Order of two Bloch levels at k = (1/2, 1/2, 0) in a rhombohedral lattice with space group R3̄c

A particle in the infinite continuum has H = −∇² + V, with

V = 0.8 C₁ + 2 C₂
C₁ = cos(3x − 2y − z) − cos(3x − y + z) − cos(2x − 3y − z) + cos(2x + y + z) + cos(x − 3y + z) − cos(x + 2y − z)
C₂ = [sin(2x − y) − sin(x − 2y) − sin(x + y)] sin 3z

The coordinates are the phases bᵢ·r of the conventional cell's reciprocal basis, so ∇² = ∂x² + ∂x∂y + ∂y² + 0.75∂z², with energies in units of ħ²b₁²/2m. Reciprocal vectors G = (h, j, l) have integer entries with j + l − h divisible by 3, and |G|² = h² + hj + j² + 0.75l².

At Bloch vector k = (1/2, 1/2, 0), sector A is odd under (x, y, z) → (−x, −y, −z) and (−y, −x, z + π). Sector B is even under (−y, −x, z + π) and (−x, −y, −z). Bound their lowest levels, E_A and E_B, and Δ = E_B − E_A.

Bounds are rounded outwards (lower ones down, upper ones up), and each term in a sum's upper bound is rounded up. Percentages and bounds on Δ come from the printed numbers.

Term by term V ≥ −(0.8×6 + 2×3) = −10.8, and subdividing the cell proves V ≥ v = −6.49.

Sector A has symmetrized waves of kinetic energy 0.75, 1, 2.5, …, of which 13 are needed.

function | kinetic energy t | mean square
f₁ = sin(x/2 + y/2) | 0.75 | 1/2
f₂ = sin(3x/2 + y/2 + z) − sin(x/2 + 3y/2 − z) | 4 | 1
f₃ = sin(5x/2 − 3y/2 + z) + sin(3x/2 − 5y/2 + z) | 5.5 | 1
f₄ = sin(5x/2 − 5y/2 − z) | 7 | 1/2
f₅ = cos(x/2 + y/2) sin 3z | 7.5 | 1/4
f₆ = sin(3x/2 − 3y/2 + 3z) | 9 | 1/2
f₇ = sin(3x/2 − 3y/2 − 3z) | 9 | 1/2
f₈ = sin(7x/2 − 3y/2 − z) + sin(3x/2 − 7y/2 − z) | 10 | 1
f₉ = sin(7x/2 − y/2 + z) + sin(x/2 − 7y/2 + z) | 11.5 | 1
f₁₀ = sin(5x/2 − y/2 + 3z) + sin(x/2 − 5y/2 + 3z) | 12 | 1
f₁₁ = sin(5x/2 − y/2 − 3z) + sin(x/2 − 5y/2 − 3z) | 12 | 1
f₁₂ = sin(5x/2 + 3y/2 + z) − sin(3x/2 + 5y/2 − z) | 13 | 1
f₁₃ = cos(3x/2 + 3y/2) sin 3z | 13.5 | 1/4

C₁f₁ = −(1/2) f₂ + (1/2) f₃ − f₄ + (1/2) f₈ − (1/2) f₉ + (1/2) f₁₂
C₂f₁ = −(1/2) f₅ + (1/2) f₆ − (1/2) f₇ − (1/4) f₁₀ + (1/4) f₁₁ + (1/2) f₁₃
Vf₁ = −0.4 f₂ + 0.4 f₃ − 0.8 f₄ − f₅ + f₆ − f₇ + 0.4 f₈ − 0.4 f₉ − 0.5 f₁₀ + 0.5 f₁₁ + 0.4 f₁₂ + f₁₃

So f₁ has energy θ = 0.75, and squared couplings (after normalization) w₂ = 0.4²×2 = 0.32, w₃ = 0.4²×2 = 0.32, w₄ = 0.8² = 0.64, w₅ = 1²/2 = 0.5, w₆ = 1² = 1, w₇ = 1² = 1, w₈ = 0.4²×2 = 0.32, w₉ = 0.4²×2 = 0.32, w₁₀ = 0.5²×2 = 0.5, w₁₁ = 0.5²×2 = 0.5, w₁₂ = 0.4²×2 = 0.32 and w₁₃ = 1²/2 = 0.5. W = V − v is nonnegative with mean 6.49 in f₁, so Cauchy–Schwarz gives W ≥ |Wf₁⟩⟨Wf₁|/⟨f₁, Wf₁⟩ (Aronszajn). This rank-one term lifts the lowest level of −∇² + v from −5.74 to at least E, for any E between that and the next level, −5.49, at which Σ w/(t + v − E) ≤ 6.49²/(E + 5.74) − 6.49. At E = −5.5 the left side is 0.32/3.01 + 0.32/4.51 + 0.64/6.01 + 0.5/6.51 + 2/8.01 + 0.32/9.01 + 0.32/10.51 + 1/11.01 + 0.32/12.01 + 0.5/12.51 ≤ 0.107 + 0.071 + 0.107 + 0.077 + 0.250 + 0.036 + 0.031 + 0.091 + 0.027 + 0.040 = 0.837 and the right is at least 169.01, so E_A ≥ −5.5. V averages 0 in f₆, so f₁ + u f₆ has energy (0.75 + 2 u + 9 u²)/(1 + u²), and u = −0.12 gives E_A ≤ 0.64.

Sector B starts at t = 0.75, 2.25, 2.5, …, of which ten are needed.

function | t | mean square
g₁ = cos(x/2 + y/2) | 0.75 | 1/2
g₂ = cos(3x/2 + y/2 + z) − cos(x/2 + 3y/2 − z) | 4 | 1
g₃ = cos(5x/2 − 3y/2 + z) − cos(3x/2 − 5y/2 + z) | 5.5 | 1
g₄ = sin(x/2 + y/2) sin 3z | 7.5 | 1/4
g₅ = cos(7x/2 − 3y/2 − z) − cos(3x/2 − 7y/2 − z) | 10 | 1
g₆ = cos(7x/2 − y/2 + z) − cos(x/2 − 7y/2 + z) | 11.5 | 1
g₇ = cos(5x/2 − y/2 + 3z) − cos(x/2 − 5y/2 + 3z) | 12 | 1
g₈ = cos(5x/2 − y/2 − 3z) − cos(x/2 − 5y/2 − 3z) | 12 | 1
g₉ = cos(5x/2 + 3y/2 + z) − cos(3x/2 + 5y/2 − z) | 13 | 1
g₁₀ = sin(3x/2 + 3y/2) sin 3z | 13.5 | 1/4

C₁g₁ = (1/2) g₂ − (1/2) g₃ + (1/2) g₅ − (1/2) g₆ + (1/2) g₉
C₂g₁ = −(1/2) g₄ − (1/4) g₇ + (1/4) g₈ − (1/2) g₁₀
Vg₁ = 0.4 g₂ − 0.4 g₃ − g₄ + 0.4 g₅ − 0.4 g₆ − 0.5 g₇ + 0.5 g₈ + 0.4 g₉ − g₁₀

Here θ = 0.75, and w₂ = 0.4²×2 = 0.32, w₃ = 0.4²×2 = 0.32, w₄ = 1²/2 = 0.5, w₅ = 0.4²×2 = 0.32, w₆ = 0.4²×2 = 0.32, w₇ = 0.5²×2 = 0.5, w₈ = 0.5²×2 = 0.5, w₉ = 0.4²×2 = 0.32 and w₁₀ = 1²/2 = 0.5. Now W has mean 6.49, and E = −4.25 lies between −5.74 and −4.24. The sum is 0.32/1.76 + 0.32/3.26 + 0.5/5.26 + 0.32/7.76 + 0.32/9.26 + 1/9.76 + 0.32/10.76 + 0.5/11.26 ≤ 0.182 + 0.099 + 0.096 + 0.042 + 0.035 + 0.103 + 0.030 + 0.045 = 0.632, against 6.49²/1.49 − 6.49 ≥ 21.778, so E_B ≥ −4.25. V averages 0 in g₂, so g₁ + u g₂ has energy (0.75 + 1.6 u + 8 u²)/(1 + 2 u²), and u = −0.12 gives E_B ≤ 0.66.

So far −4.89 ≤ Δ ≤ 6.16, which leaves the order open. Now let P project on a sector's n functions of least kinetic energy, listed above or not. Ritz's upper bound ignores the rest. Schur's lower bound keeps the couplings to them, but lowers V to −6.49 among them. Aronszajn's lowers W = V + 6.49 ≥ 0 to WP(PWP)⁻¹PW, and also bounds the second level, which Temple's inequality needs.

sector | n | Ritz (upper) | Schur | Aronszajn | Temple | (upper − best lower)/splitting | time
A | 1 | 0.75 | −5.50 | −5.50 | no bound | 2768% | 5 ms
A | 3 | 0.75 | −2.64 | −2.55 | no bound | 1461% | 5 ms
A | 7 | 0.60 | −1.15 | −0.84 | no bound | 638% | 6 ms
A | 16 | 0.19 | −0.31 | −0.24 | no bound | 190% | 7 ms
A | 36 | −0.040 | −0.071 | −0.068 | −1.834 | 12% | 13 ms
A | 81 | −0.0586 | −0.0633 | −0.0631 | −0.4536 | 2.0% | 29 ms
A | 181 | −0.062367 | −0.062409 | −0.062408 | −0.069258 | 0.018% | 92 ms
A | 277 | −0.0624022 | −0.0624051 | −0.0624051 | −0.0629968 | 0.0013% | 0.2 s
B | 1 | 0.75 | −4.25 | −4.25 | no bound | 2214% | 5 ms
B | 3 | 0.75 | −3.36 | −3.26 | no bound | 1776% | 5 ms
B | 7 | 0.64 | −1.29 | −1.17 | no bound | 802% | 6 ms
B | 16 | 0.43 | −0.11 | −0.03 | −11.36 | 204% | 8 ms
B | 36 | 0.182 | 0.156 | 0.158 | −0.462 | 11% | 12 ms
B | 80 | 0.1663 | 0.1628 | 0.1629 | 0.0302 | 1.5% | 25 ms
B | 176 | 0.163429 | 0.163394 | 0.163395 | 0.160896 | 0.015% | 94 ms
B | 275 | 0.1634010 | 0.1633976 | 0.1633977 | 0.1630912 | 0.0015% | 0.2 s

Hence 0.2257999 ≤ Δ ≤ 0.2258061, and A is lower. Among all the levels at this k (uncertified), E_A is band 1 and E_B is band 2.

First-order perturbation theory gives Δ = 0, missing the splitting. Second order gives 0.75 − 0.32/3.25 − 0.32/4.75 − 0.64/6.25 − 0.5/6.75 − 2/8.25 − 0.32/9.25 − 0.32/10.75 − 1/11.25 − 0.32/12.25 − 0.5/12.75 ≈ −0.0533 for A, which is provably too high, by about 4.0% of |Δ|. For B it gives 0.75 − 0.32/3.25 − 0.32/4.75 − 0.5/6.75 − 0.32/9.25 − 0.32/10.75 − 1/11.25 − 0.32/12.25 − 0.5/12.75 ≈ 0.2915, which is provably too high, by about 57% of |Δ|.

Against E_B ≈ 0.163, at n = 7 the Ritz value, 0.634, is 0.471 too high and the Schur bound, −1.288, is 1.451 too low. The omitted part of the state has mean kinetic energy 9.1 and mean potential −1.5 (uncertified), where the bound assumes −6.49. Giving every omitted function the least of their kinetic energies, 5.5, makes the Schur bound −2.715, which multiplies its error by 2.0. Using the floor −10.8 instead makes the Schur bound −5.377, which multiplies its error by 3.8.